4 particles with the Gaussian core exp(−2r²) in a periodic 2D cell

4 identical classical particles lie in a periodic cell of area 4, which is a 1 : √3 rectangle. They and their images interact by v(r) = exp(−2r²). Enclose e₀, the least value of the energy per particle e.

Bounds, including those on the frustration, are rounded outwards (lower ones down, upper ones up). Gaps come from the printed bounds.

The edges are 1.52, 2.632, and the wave exp(2πik·x) with indices (n₁ n₂) has k² = q/6.928, where q = 3n₁² + n₂². Take Ewald's split v = s + w with w = v and s = 0, as this Gaussian is wide, and let a hat denote the Fourier transform. Then e = b + ½ Σ s(r) + ½ Σ m ŵ(k). The first sum is over a particle's partners and images, averaged over particles, and the second over k ≠ 0, with m = |Σ exp(2πik·x)|²/16. The constant is b = [ŵ(0) − w(0)]/2 = 0.2853981634. Both sums are nonnegative, so e₀ ≥ 0.2853.

A Bravais lattice fits if its reciprocal basis has integer indices with determinant ±4. The best found are:
basis | q | first three r (partners) | ½ Σ m ŵ | e, at most
(1 2) (1 −2) | 7, 7 | 1.005 (4), 1.316 (2), 1.52 (2) | 0.0217900666 | 0.307188230
(0 2) (2 1) | 4, 13 | 0.76 (2), 1.37 (4), 1.52 (2) | 0.0913 | 0.3767
(1 1) (1 −3) | 4, 12 | 0.76 (2), 1.316 (2), 1.52 (6) | 0.0913 | 0.3767
(1 0) (0 4) | 3, 16 | 0.658 (2), 1.316 (2), 1.52 (2) | 0.186 | 0.472
None of 304 numerical descents beats the first.

Following Delsarte and Yudin, move a function g(x) = Σ g_k cos(2πk·x)/4 from the first sum to the second. Both stay nonnegative if g lies below s summed over images and g_k ≥ −ŵ(k), and the bound rises by [g₀ − g(0)]/2. Linear programs find g, and Taylor bounds on boxes prove the inequality. Gaps are relative to the 0.0218 between b and the upper bound. Unused waves have g_k = 0, so their ½ Σ m ŵ is dropped, which is listed for the best trial on the same scale. The relaxed (dual) optimum can give an unused wave an impossible m ≤ −0.002, and the first with k² < 5.5 is named.
q up to | waves | lower bound | gap | dropped | violated | seconds
1 | 2 | no gain | – | 100% | – | 0.04
4 | 10 | no gain | – | 100% | – | 0.1
7 | 14 | 0.306865 | 1.5% | 1.5% | – | 0.1 (second of two passes)
13 | 26 | 0.3071703 | 0.082% | under 0.1% | – | 0.1
21 | 40 | 0.307188206 | 0.00011% | under 0.1% | – | 0.06 (second of two passes)
So 0.307188206 ≤ e₀ ≤ 0.307188230. The smallest gaps also reflect the solver's tolerance, which tightens from row to row.

Some waves of the best certificate, with m averaged over those related by symmetry (uncertified; 0 means zero within the solvers' tolerance):
indices | number | q | k | ŵ | ŵ + g_k | m, relaxed | m, trial
(0 1) | 2 | 1 | 0.380 | 0.771 | 0.583 | 0 | 0
(1 0) | 2 | 3 | 0.658 | 0.185 | 0.0697 | 0 | 0
(0 2) | 2 | 4 | 0.760 | 0.0909 | 0.0134 | 0 | 0
(1 1) | 4 | 4 | 0.760 | 0.0909 | 0.00016 | 0 | 0
(1 2) | 4 | 7 | 1.005 | 0.0107 | 0 | 1 | 1
(0 3) | 2 | 9 | 1.140 | 0.00258 | 6.1×10⁻⁵ | 0 | 0
(1 3) | 4 | 12 | 1.316 | 0.000305 | 5.6×10⁻⁵ | 0 | 0
(2 0) | 2 | 12 | 1.316 | 0.000305 | 0 | 1 | 1
(2 1) | 4 | 13 | 1.370 | 0.000150 | 0.00019 | 0 | 0

The infinite triangular crystal has e = 0.301193943. This cell provably frustrates it, by between 0.00599 and 0.00600 per particle.